Weighted clusters for the spin-1/2 XY model on a three-coordinated cubic net, J = (1, 1), Δ = 0

Spins 1/2 sit on an infinite three-coordinated cubic net. Its 3D cell has twelve sites (A1 to A12), and A12(0,0,1) is A12 shifted by (0,0,1) cells. Each cell's 18 bonds form two symmetry classes:
class 1, J₁ = 1: A1–A4, A2–A12(0,0,1), A3–A10(0,−1,0), A5–A9(−1,−1,0), A6–A7, A8–A11(1,0,1) (making dimers)
class 2, J₂ = 1: A1–A2, A1–A3, A2–A5, A3–A5, A4–A6, A4–A8, A6–A9, A7–A10, A7–A12, A8–A9, A10–A11, A11–A12 (making squares)
H = Σ J (SˣᵢSˣⱼ + SʸᵢSʸⱼ + Δ SᶻᵢSᶻⱼ) counts each bond once, with Δ = 0 and ħ = 1. Bound the ground-state energy per site, e.

Bounds are rounded outwards (lower ones down, upper ones up). Unless stated otherwise, gaps and percentages come from the printed numbers.

Let t₁, t₂ be the means of ⟨SˣSˣ + SʸSʸ⟩ over each class and z₁, z₂ those of ⟨SᶻSᶻ⟩ over each class. Then e = 0.5 t₁ + t₂. One bond splits by its total Sᶻ, with levels −0.5, 0.5, 0. Term by term, e ≥ −(3/2) × 0.5 = −0.7500.

Any state bounds e from above. These repeat a unit along the given cell vectors, perhaps with commuting or disjoint gates on top, so that interval arithmetic can evaluate them on the infinite lattice.
optimized unit | repeated by | e ≤
twelve unentangled spins | (1,0,0) (0,1,0) (0,0,1) | −0.375 + 10⁻⁶
twelve spins with 18 commuting gates exp(−iθSᶻSᶻ), one a bond, in local axes | (1,0,0) (0,1,0) (0,0,1) | −0.4180
one 12-site cluster | (1,0,0) (0,1,0) (0,0,1) | −0.4154
two 12-site clusters joined by five 4-site gates | (1,1,0) (1,0,1) (0,1,1) | −0.4253

For Anderson's cluster bound, spread one cell's total couplings, 6 for t₁, 12 for t₂, 0 for z₁ and 0 for z₂, over the matching terms in a cluster, to make an operator W. Averaged over its symmetry copies, ⟨W⟩ = 12e in the ground state, so e ≥ λ/12 for its lowest eigenvalue λ. The weights can be tuned, and other terms added with weights that cancel over equivalent places, since neither changes that average. These are six of 42 clusters tried with tuned weights, each the best trade-off of bound and simplicity in its size range, except V, picked as a weaker contrast:
I, a class-2 bond with its four neighbours: A1, A2, A3, A5, A4, A12(0,0,1)
II, a class-2 square with its four neighbours: A1, A2, A5, A3, A4, A10(0,−1,0), A12(0,0,1), A9(−1,−1,0)
III, A1 with its three neighbours and six further sites: A1, A4, A2, A3, A5, A9(−1,−1,0), A6, A8, A10(0,−1,0), A12(0,0,1)
IV, a class-1 bond with its four neighbours and six further sites: A1, A4, A2, A3, A6, A8, A5, A9, A7, A10(0,−1,0), A12(0,0,1), A11(1,0,1)
V, a dodecagon: A1, A2, A12(0,0,1), A11(0,0,1), A8(−1,0,0), A9(−1,0,0), A5(0,1,0), A3(0,1,0), A10, A7, A6, A4
VI, a class-1 bond with its four neighbours and eight further sites: A1, A4, A2, A3, A6, A8, A5, A9, A5(1,1,0), A9(−1,−1,0), A7, A10(0,−1,0), A12(0,0,1), A11(1,0,1)

The table has certified lower bounds on e, with the number of free weights in brackets. The gap is from a row's best bound to the best trial state's energy, relative to that energy's magnitude, 0.4253.
cluster | sites | bonds by class | equal weights | tuned weights | added pair terms | added four-site terms | gap | seconds
I | 6 | 2+4 | −0.4844 | −0.4675 (4) | −0.4675 (6) | −0.4675 (25) | 9.9% | 0.3
II | 8 | 4+4 | −0.4545 | none free | none free | none free | 6.9% | 0.2
III | 10 | 4+6 | −0.4599 | −0.4477 (8) | −0.4442 (28) | not run | 4.4% | 1
IV | 12 | 5+8 | −0.4561 | −0.4438 (4) | −0.4416 (12) | not run | 3.8% | 1
V | 12 | 6+6 | −0.5321 | none free | none free | none free | 25% | 0.5
VI | 14 | 7+8 | −0.4488 | −0.4417 (6) | −0.4379 (22) | not run | 3.0% | 9
On VI, tuned weights close 30% of the gap from −0.4488 and added pair terms 16%. The 10 sites of III beat the 12 of V by 0.0879.

Number the sites of IV from 1 to 12. Each row's terms share its weight evenly.
for | terms | equal weight | mean in a ground state of that W | tuned weight
t₁ | 1–2 | 1.2 | −0.236 | 3.9
t₁ | 3–11, 4–10, 5–9, 6–12 | 4.8 | −0.331 | 2.1
t₂ | 1–3, 1–4, 2–5, 2–6 | 6 | −0.290 | 11.4
t₂ | 3–7, 4–7, 5–8, 6–8 | 6 | −0.309 | 0.6
z₁ | 1–2 | 0 | −0.043 | −0.5
z₁ | 3–11, 4–10, 5–9, 6–12 | 0 | −0.092 | 0.5
z₂ | 1–3, 1–4, 2–5, 2–6 | 0 | −0.063 | −2.8
z₂ | 3–7, 4–7, 5–8, 6–8 | 0 | −0.077 | 2.8
Equal weights let t₁ be −0.331 on 3–11 but −0.236 on the equivalent 1–2. Tuning gives these two terms the weights 0.53 and 3.9, and both means become −0.288 in a mixture of the tuned W's lowest states. For total Sᶻ = 0, 1, 2, 3, 4, W's lowest levels are −5.3248, −5.2917, −5.1725, −4.7863, −4.0356, and no other sector goes below the least of them. With these rounded weights, interval Cholesky factorization proves W ≥ −5.3249, so e ≥ −0.4438.

That optimum still tells apart operators that the lattice makes equivalent. Added terms equalize the sets (a) and (b) in turn, each the best of up to four tried, using four of the eight further free weights.
set | added terms | mean just before its turn | weight
(a) | SˣSˣ + SʸSʸ on 1–5, 1–6, 2–3, 2–4 | 0.229 | −1.9
(a) | SˣSˣ + SʸSʸ on 1–10, 1–11, 2–9, 2–12 | 0.229 | −0.3
(a) | SˣSˣ + SʸSʸ on 7–10, 7–11, 8–9, 8–12 | 0.249 | 2.2
(b) | Sᶻ₁Sᶻ₅, Sᶻ₁Sᶻ₆, Sᶻ₂Sᶻ₃, Sᶻ₂Sᶻ₄ | −0.008 | −0.8
(b) | Sᶻ₁Sᶻ₁₀, Sᶻ₁Sᶻ₁₁, Sᶻ₂Sᶻ₉, Sᶻ₂Sᶻ₁₂ | −0.006 | −0.2
(b) | Sᶻ₇Sᶻ₁₀, Sᶻ₇Sᶻ₁₁, Sᶻ₈Sᶻ₁₂, Sᶻ₈Sᶻ₉ | 0.007 | 1
The eight earlier weights are now 2.2, 3.8, 8.5, 3.5, 0.7, −0.7, 0.4, −0.4. With this rounding, W ≥ −5.3012, so e ≥ −0.4418, a gain of 0.002. With unrounded weights, the two steps bring 55% and 45% of the gain. The table's −0.4416 comes from a separate certificate, with all twelve free weights tuned to seven decimals.

The best lower bound is the table's entry for VI with added pair terms, whose certificate isn't printed. So −0.4379 ≤ e ≤ −0.4253, which is 0.0503 to 0.0629 below the unentangled state's −0.375. Quantum Monte Carlo on 768 sites at temperature 1/40 gives an uncertified −0.4282 ± 0.0001, 77% of the way from the lower bound to the upper.
uncertified mean | optimum of cluster VI | best trial state | difference × coefficient in e
t₁ | −0.2853 | −0.2701 | 0.0076
t₂ | −0.2952 | −0.2903 | 0.0049
z₁ | −0.0600 | −0.0544 | 0.0000
z₂ | −0.0644 | −0.0607 | 0.0000
The last column adds up to 0.0125, which differs from cluster VI's gap of 0.0126 owing to rounding.

Retuning cluster IV, without added terms, at other values of Δ gives these bounds, beside its uncertified means:
Δ | e ≥ | t₁ | t₂ | z₁ | z₂
−0.6 | −0.3949 | −0.29 | −0.29 | −0.04 | −0.04
−0.4 | −0.4087 | −0.29 | −0.29 | −0.05 | −0.05
−0.2 | −0.4250 | −0.29 | −0.30 | −0.06 | −0.06
0.2 | −0.4651 | −0.29 | −0.30 | −0.07 | −0.08
0.4 | −0.4893 | −0.28 | −0.30 | −0.08 | −0.09
0.8 | −0.5479 | −0.26 | −0.28 | −0.10 | −0.12
Used as a trial state at another Δ, the original ground state has energy e + (0.5 z₁ + z₂)(Δ), which can't be below that row's bound. Since e ≤ −0.4253, Δ = 0.8 gives 0.5 z₁ + z₂ ≥ (−0.5479 + 0.4253)/0.8 ≥ −0.154 and Δ = −0.6 gives 0.5 z₁ + z₂ ≤ (−0.3949 + 0.4253)/(−0.6) ≤ −0.050.